Is there a gap in a chain of 3 species with biased exchange?

Each site of an infinite chain has the states |0⟩, |1⟩, |2⟩, and H = Σhᵢ, where hᵢ acts on 2 consecutive sites as P₁ + P₂ + P₃ + (1/2)P₄, with orthogonal projectors on
P₁: |01⟩ − 2|10⟩
P₂: |02⟩ − 4|20⟩
P₃: |12⟩ − 3|21⟩
P₄: the span of |11⟩, |22⟩
Bound Δ, the infimum of the positive spectrum over all finite defects and domain walls between zero-energy states.

All bounds are rounded outwards (lower ones down, upper ones up). The percentage width comes from the printed bounds, as does the percentage after “at least”, which is rounded down.

The moves conserve the counts N(1) and N(2). Up to period 3, the repeating pattern on which no term acts is 0.

Upper bounds. H maps a finite defect in such patterns only to other shapes and positions of it, and any positive level among these is at least Δ (z is the Bloch phase per step, tried at ±1). A search of hundreds of defects for low levels gave these examples:
- …000 2 000… only hops, in steps of 1. On it 17H = 17 − 4z − 4z⁻¹. At z = 1 this is 9/17.
- …000 1 000… only hops, in steps of 1. On it 5H = 5 − 2z − 2z⁻¹. At z = 1 this is 1/5.

On 3 sites, h₁+h₂ splits the strings on which it acts into connected classes:
001 010 100: [[1,−2,0], [−2,5,−2], [0,−2,4]]/5, eigenvalues 0, 3/5, 7/5
002 020 200: [[1,−4,0], [−4,17,−4], [0,−4,16]]/17, eigenvalues 0, 13/17, 21/17
011 101 110: [[7,−4,0], [−4,10,−4], [0,−4,13]]/10, characteristic polynomial (x − 1)(100x² − 200x + 59), eigenvalues (10 − √41)/10, 1, (10 + √41)/10
012 021 102 120 201 210: [[51,−51,−68,0,0,0], [−51,163,0,0,−40,0], [−68,0,146,−40,0,0], [0,0,−40,177,0,−51], [0,−40,0,0,194,−68], [0,0,0,−51,−68,289]]/170, characteristic polynomial x(x − 2)(425x² − 850x + 399)², eigenvalues 0, (85 − √442)/85 (×2), (85 + √442)/85 (×2), 2
022 202 220: [[19,−8,0], [−8,34,−8], [0,−8,49]]/34, characteristic polynomial (x − 1)(1156x² − 2312x + 803), eigenvalues (34 − √353)/34, 1, (34 + √353)/34
111 (and 1 more with this spectrum): 1
112 121 211 (and 1 more with this spectrum): [[6,−3,0], [−3,10,−3], [0,−3,14]]/10, characteristic polynomial (x − 1)(50x² − 100x + 33), eigenvalues (10 − √34)/10, 1, (10 + √34)/10

A short certificate, checked exactly, is M = {h₁,h₂} + ΣᵢΣ_P aᵢ(P) g(P) Pᵢ ≥ 0, where h = Σg(P) P:
projector | g | a₁, a₂ | g − Σa
P₁ | 1 | 0.42, 0.39 | 0.19
P₂ | 1 | 0.4, 0.41 | 0.19
P₃ | 1 | 0.22, 0.59 | 0.19
P₄ | 1/2 | 0.08, 0.23 | 0.19
The anticommutators have total weight 1 at distance 1, as in H², and farther terms commute and have products ≥ 0. So the translates of M add up to at most H² − 0.19H, and Δ ≥ 0.19.

Lower bounds. Let εₘ be the least nonzero level of m consecutive terms with open ends. Terms more than 1 apart commute, so their products are ≥ 0, and ‖h‖ ≤ 1. Squaring the block and adding its translates, as Knabe did, then gives Δ ≥ (mεₘ − 1)/(m − 1). Gosset and Mozgunov's weights j(m + 1 − j) on the terms give (28/27)(ε₆ − 3/28) at m = 6. More flexibly, a semidefinite program makes Σᵢⱼhᵢhⱼ/(m − |i − j|) − γΣhᵢ/m + Y⊗1 − 1⊗Y ≥ 0 on the block, where Y acts on the excited states of m − 1 terms, within each class of strings that they connect. Over all translates Y cancels and only distant products are missing, so H² ≥ γH and Δ ≥ γ.
m | largest matrix | εₘ ≥ | in the class of | Knabe | Gosset–Mozgunov | unknowns in Y | γ | seconds
2 | 6 | 0.3596 | 011 | none | none | 5 | 0.199967 | 0.05
3 | 12 | 0.3014 | 0011 | none | 0.00194 | 47 | 0.199999 | 0.1
4 | 30 | 0.2711 | 00011 | 0.0281 | 0.0846 | – | not run | 0.03
5 | 90 | 0.2507 | 000112 | 0.0633 | 0.117 | – | not run | 0.06
6 | 210 | 0.2378 | 0000112 | 0.0853 | 0.135 | – | not run | 0.2

What mattered at m = 3. Each version of that inequality is limited by a worst block state (uncertified), whose products at distance 0, 1, … add up to about the best γ, in units of its energy. With Y = 0 it has 17, 42, 41% of its energy on successive terms, whereas Y forces equal shares.
version | % of its energy in the leading parts of h | products by distance | γ
Y = 0 | P₄: 54, P₁: 46 | 0.728, −0.621, 0.0001 | 0.106
no products beyond distance 1 | P₁: 100 | 1.000, −0.800 | 0.199999
full | P₁: 100 | 1.000, −0.800, ≈0 | 0.199999

So 0.199999 ≤ Δ ≤ 1/5, a width of under 0.001% of the upper bound. The level ε₆ exceeds Δ by at least 18%.